Envelope bounds from Coulomb and oscillator tangents

(a) A particle in three dimensions has H = −∇² + V with V = r + (1/2) ln r (ħ²/2m = 1). E(n, ℓ) is the level with n radial nodes and angular momentum ℓ. Enclose E(0, 0), E(0, 1) and E(1, 2).
(b) As in (a), with V = 2r + (1/2) ln r.
(c) As in (a), with V = 8r + (1/2) ln r.

Bounds are rounded outwards (lower ones down, upper ones up). Percentage gaps come from the rounded numbers as printed.

(a) Here V′ = 1 + 1/(2r), and
  (r²V′)′ = 2r + 1/2 ≥ 0
  (V′/r)′ = −1/r² − 1/r³ ≤ 0
So V is convex in −1/r and concave in r². It lies above each tangent A − Z/r, with levels A − Z²/(2n + 2ℓ + 2)², and below each tangent B + ω²r², with levels B + ω(4n + 2ℓ + 3).

E(0, 0). The best Coulomb contact solves r³V′ = 2, near r = 1.11. At r = 6/5, Z = r²V′ = 51/25 and A = V + rV′ = 29/10 + ln(6/5)/2, so E ≥ 29/10 + ln(6/5)/2 − (51/50)² > 1.95. For the oscillator r³V′ = 9/2 near 1.50. At r = 3/2, ω² = V′/(2r) = 4/9 and B = V − rV′/2 = 1/2 + ln(3/2)/2, so E ≤ 1/2 + ln(3/2)/2 + 3√(4/9) = 5/2 + ln(3/2)/2 < 2.71.

E(0, 1). The best Coulomb contact solves r³V′ = 8, near r = 1.85. At r = 7/4, Z = r²V′ = 63/16 and A = V + rV′ = 4 + ln(7/4)/2, so E ≥ 4 + ln(7/4)/2 − (63/64)² > 3.31. For the oscillator r³V′ = 25/2 near 2.17. At r = 2, ω² = V′/(2r) = 5/16 and B = V − rV′/2 = 3/4 + (1/2) ln 2, so E ≤ 3/4 + (1/2) ln 2 + 5√(5/16) < 3.90.

E(1, 2). The best Coulomb contact solves r³V′ = 32, near r = 3.02. At r = 3, Z = r²V′ = 21/2 and A = V + rV′ = 13/2 + (1/2) ln 3, so E ≥ 13/2 + (1/2) ln 3 − (21/16)² > 5.32. For the oscillator r³V′ = 121/2 near 3.77. At r = 4, ω² = V′/(2r) = 9/64 and B = V − rV′/2 = 7/4 + (1/2) ln 4, so E ≤ 7/4 + (1/2) ln 4 + 11√(9/64) < 6.57.

The bounds, and their gap as a share of the state's kinetic energy, are
level | lower | upper | numerical (uncertified) | kinetic energy (uncertified) | gap
E(0, 0) | 1.95 | 2.71 | 2.477 | 0.955 | 80%
E(0, 1) | 3.31 | 3.90 | 3.714 | 1.29 | 46%
E(1, 2) | 5.32 | 6.57 | 6.233 | 2.05 | 61%

(b) Here V′ = 2 + 1/(2r), and
  (r²V′)′ = 4r + 1/2 ≥ 0
  (V′/r)′ = −2/r² − 1/r³ ≤ 0
So V is convex in −1/r and concave in r².

E(0, 0). The best Coulomb contact solves r³V′ = 2, near r = 0.923. At r = 1, Z = r²V′ = 5/2 and A = V + rV′ = 9/2, so E ≥ 9/2 − (5/4)² = 47/16 > 2.93. For the oscillator r³V′ = 9/2 near 1.23. At r = 4/3, ω² = V′/(2r) = 57/64 and B = V − rV′/2 = 13/12 + ln(4/3)/2, so E ≤ 13/12 + ln(4/3)/2 + 3√(57/64) < 4.06.

E(0, 1). The best Coulomb contact solves r³V′ = 8, near r = 1.51. At r = 3/2, Z = r²V′ = 21/4 and A = V + rV′ = 13/2 + ln(3/2)/2, so E ≥ 13/2 + ln(3/2)/2 − (21/16)² > 4.98. For the oscillator r³V′ = 25/2 near 1.76. At r = 5/3, ω² = V′/(2r) = 69/100 and B = V − rV′/2 = 17/12 + ln(5/3)/2, so E ≤ 17/12 + ln(5/3)/2 + 5√(69/100) < 5.83.

E(1, 2). The best Coulomb contact solves r³V′ = 32, near r = 2.44. At r = 5/2, Z = r²V′ = 55/4 and A = V + rV′ = 21/2 + ln(5/2)/2, so E ≥ 21/2 + ln(5/2)/2 − (55/32)² > 8.00. For the oscillator r³V′ = 121/2 near 3.03. At r = 3, ω² = V′/(2r) = 13/36 and B = V − rV′/2 = 11/4 + (1/2) ln 3, so E ≤ 11/4 + (1/2) ln 3 + 11√(13/36) < 9.91.

The bounds, and their gap as a share of the state's kinetic energy, are
level | lower | upper | numerical (uncertified) | kinetic energy (uncertified) | gap
E(0, 0) | 2.93 | 4.06 | 3.744 | 1.41 | 80%
E(0, 1) | 4.98 | 5.83 | 5.580 | 1.95 | 44%
E(1, 2) | 8.00 | 9.91 | 9.428 | 3.15 | 61%

(c) Here V′ = 8 + 1/(2r), and
  (r²V′)′ = 16r + 1/2 ≥ 0
  (V′/r)′ = −8/r² − 1/r³ ≤ 0
So V is convex in −1/r and concave in r².

E(0, 0). The best Coulomb contact solves r³V′ = 2, near r = 0.610. At r = 3/5, Z = r²V′ = 159/50 and A = V + rV′ = 101/10 + ln(3/5)/2, so E ≥ 101/10 + ln(3/5)/2 − (159/100)² > 7.3. For the oscillator r³V′ = 9/2 near 0.805. At r = 3/4, ω² = V′/(2r) = 52/9 and B = V − rV′/2 = 11/4 + ln(3/4)/2, so E ≤ 11/4 + ln(3/4)/2 + 3√(52/9) < 9.9.

E(0, 1). The best Coulomb contact solves r³V′ = 8, near r = 0.980. At r = 1, Z = r²V′ = 17/2 and A = V + rV′ = 33/2, so E ≥ 33/2 − (17/8)² = 767/64 > 11.9. For the oscillator r³V′ = 25/2 near 1.14. At r = 6/5, ω² = V′/(2r) = 505/144 and B = V − rV′/2 = 91/20 + ln(6/5)/2, so E ≤ 91/20 + ln(6/5)/2 + 5√(505/144) < 14.1.

E(1, 2). The best Coulomb contact solves r³V′ = 32, near r = 1.57. At r = 3/2, Z = r²V′ = 75/4 and A = V + rV′ = 49/2 + ln(3/2)/2, so E ≥ 49/2 + ln(3/2)/2 − (75/32)² > 19.2. For the oscillator r³V′ = 121/2 near 1.94. At r = 2, ω² = V′/(2r) = 33/16 and B = V − rV′/2 = 31/4 + (1/2) ln 2, so E ≤ 31/4 + (1/2) ln 2 + 11√(33/16) < 23.9.

The bounds, and their gap as a share of the state's kinetic energy, are
level | lower | upper | numerical (uncertified) | kinetic energy (uncertified) | gap
E(0, 0) | 7.3 | 9.9 | 9.16 | 3.29 | 79%
E(0, 1) | 11.9 | 14.1 | 13.47 | 4.65 | 47%
E(1, 2) | 19.2 | 23.9 | 22.78 | 7.67 | 61%